When do the charges 2 and −3 bind the state (1,2,0)?

An electron in ℝ³ has H = −½Δ − 2/r_A + 3/r_B in atomic units, with A and B fixed R apart. In ξ = (r_A+r_B)/R and η = (r_B−r_A)/R, that state has axial angular momentum m = 0, one node in ξ and 2 nodes in η. We enclose the critical distance R* beyond which its energy E is negative.

Bounds are rounded outwards (lower ones down, upper ones up). Gaps and percentages come from the printed bounds, and the last table's shares are rounded down.

Far apart it is A's n = 4 parabolic state with n₁ = 1 and n₂ = 2, and E ≈ −1/8 + 3/R + 9/R², whose first two terms cancel at R = 24. By scaling, a level once bound stays so as R grows. At zero energy, 2r_Ar_B·H splits into X = −∂(ξ²−1)∂ + Rξ and Y = −∂(1−η²)∂ − 5Rη. The state is bound exactly when X's second eigenvalue α and Y's third β have α + β < 0.
Put κ² = 2R and x = κ(ξ−1). Expand in Laguerre functions, f = e^(−x/2) Σ cₖLₖ(x). X is the diagonal κ(2k+1) + κ²/2 + ¼, plus D†D with D = x d/dx + ½. D†D is a sum of squares, Σ ¼[k·cₖ₋₁ − (k+1)cₖ₊₁]². On series Σ (2l+1)uₗPₗ(η) of Legendre polynomials, Y has the form Σ [(2l+1)(l²+l−5R)uₗ² + 5R(l+1)(uₗ−uₗ₊₁)²]. Dropping squares lowers every eigenvalue, setting coefficients to zero raises it, and the negative pivots of Gaussian elimination count a form's negative eigenvalues. Forms are shown rounded, but their pivots come from the exact ones.

Take κ = 6.8, so R = 23.12, and drop the squares that reach k ≥ 4 or l ≥ 12. X − 44 leaves a tail ≥ 40.5 and
−13.83c₀² − 0.23c₁² + 13.37c₂² + 26.97c₃² + 0.25c₁² + 0.25(c₀ − 2c₂)² + 0.25(2c₁ − 3c₃)²,
with the pivots −13.6 (c₀), 1.02 (c₁), 14.4 (c₂), 27.0 (c₃), so α ≥ 44. Y + 44 leaves a tail ≥ 84.4 and this matrix:
l | diagonal | to l+1 | pivot
0 | 44 | −115.6 | 44.0
1 | 138 | −231.2 | −166
2 | 250 | −346.8 | 573
3 | 392 | −462.4 | 182
4 | 576 | −578 | −599
5 | 814 | −693.6 | 1372
6 | 1118 | −809.2 | 767
7 | 1500 | −924.8 | 647
8 | 1972 | −1040 | 649
9 | 2546 | −1156 | 879
10 | 3234 | −1272 | 1713
11 | 2661 | – | 1717
With 2 negative pivots, β ≥ −44, so R* ≥ 23.12.

Take κ = 7, so R = 24.5, and zero the coefficients with k ≥ 4 or l ≥ 12. X − 47.5 leaves the form
−15.75c₀² − 1.75c₁² + 12.25c₂² + 26.25c₃² + 0.25c₁² + 0.25(c₀ − 2c₂)² + 0.25(2c₁ − 3c₃)² + 0.25(3c₂)² + 0.25(4c₃)²,
with the pivots −15.5 (c₀), −0.500 (c₁), 15.5 (c₂), 37.0 (c₃), so α < 47.5. Y + 47.5 leaves this matrix:
l | diagonal | to l+1 | pivot
0 | 47.5 | −122.5 | 47.5
1 | 148.5 | −245 | −167
2 | 267.5 | −367.5 | 626
3 | 416.5 | −490 | 201
4 | 607.5 | −612.5 | −588
5 | 852.5 | −735 | 1490
6 | 1164 | −857.5 | 801
7 | 1553 | −980 | 634
8 | 2032 | −1103 | 518
9 | 2613 | −1225 | 265
10 | 3308 | −1348 | −2358
11 | 4129 | – | 4898
With 3 negative pivots, β < −47.5, so R* < 24.5.

With R tuned, longer cuts close in on R*:
Laguerre terms | Legendre terms | R* ≥ | R* < | gap/R* | time
3 | 4 | 10.4 | none | – | 8 ms
3 | 6 | 14 | 627 | 2553% | 9 ms
3 | 8 | 20.4 | 29.7 | 39% | 9 ms
3 | 10 | 22.7 | 24.4 | 7.1% | 10 ms
4 | 12 | 23.973 | 24.016 | 0.18% | 10 ms
4 | 14 | 24.0025 | 24.0078 | 0.022% | 10 ms
6 | 14 | 24.00702 | 24.00738 | 0.0015% | 30 ms
9 | 16 | 24.0073172 | 24.0073191 | 7.9×10⁻⁶% | 30 ms
The estimate 24 was 0.030% too small.

Past 24.0, separation at E < 0 encloses the energy:
R | E | share of −1/8, at least | large-R series
26 | [−0.00785, −0.00784] | 6.2% | 0.00370
31 | [−0.0249, −0.0248] | 19% | −0.0189
38 | [−0.0427, −0.0426] | 34% | −0.0398
48 | [−0.0598, −0.0597] | 47% | −0.0586
72 | [−0.0819, −0.0818] | 65% | −0.0816
120 | [−0.0995, −0.0994] | 79% | −0.0994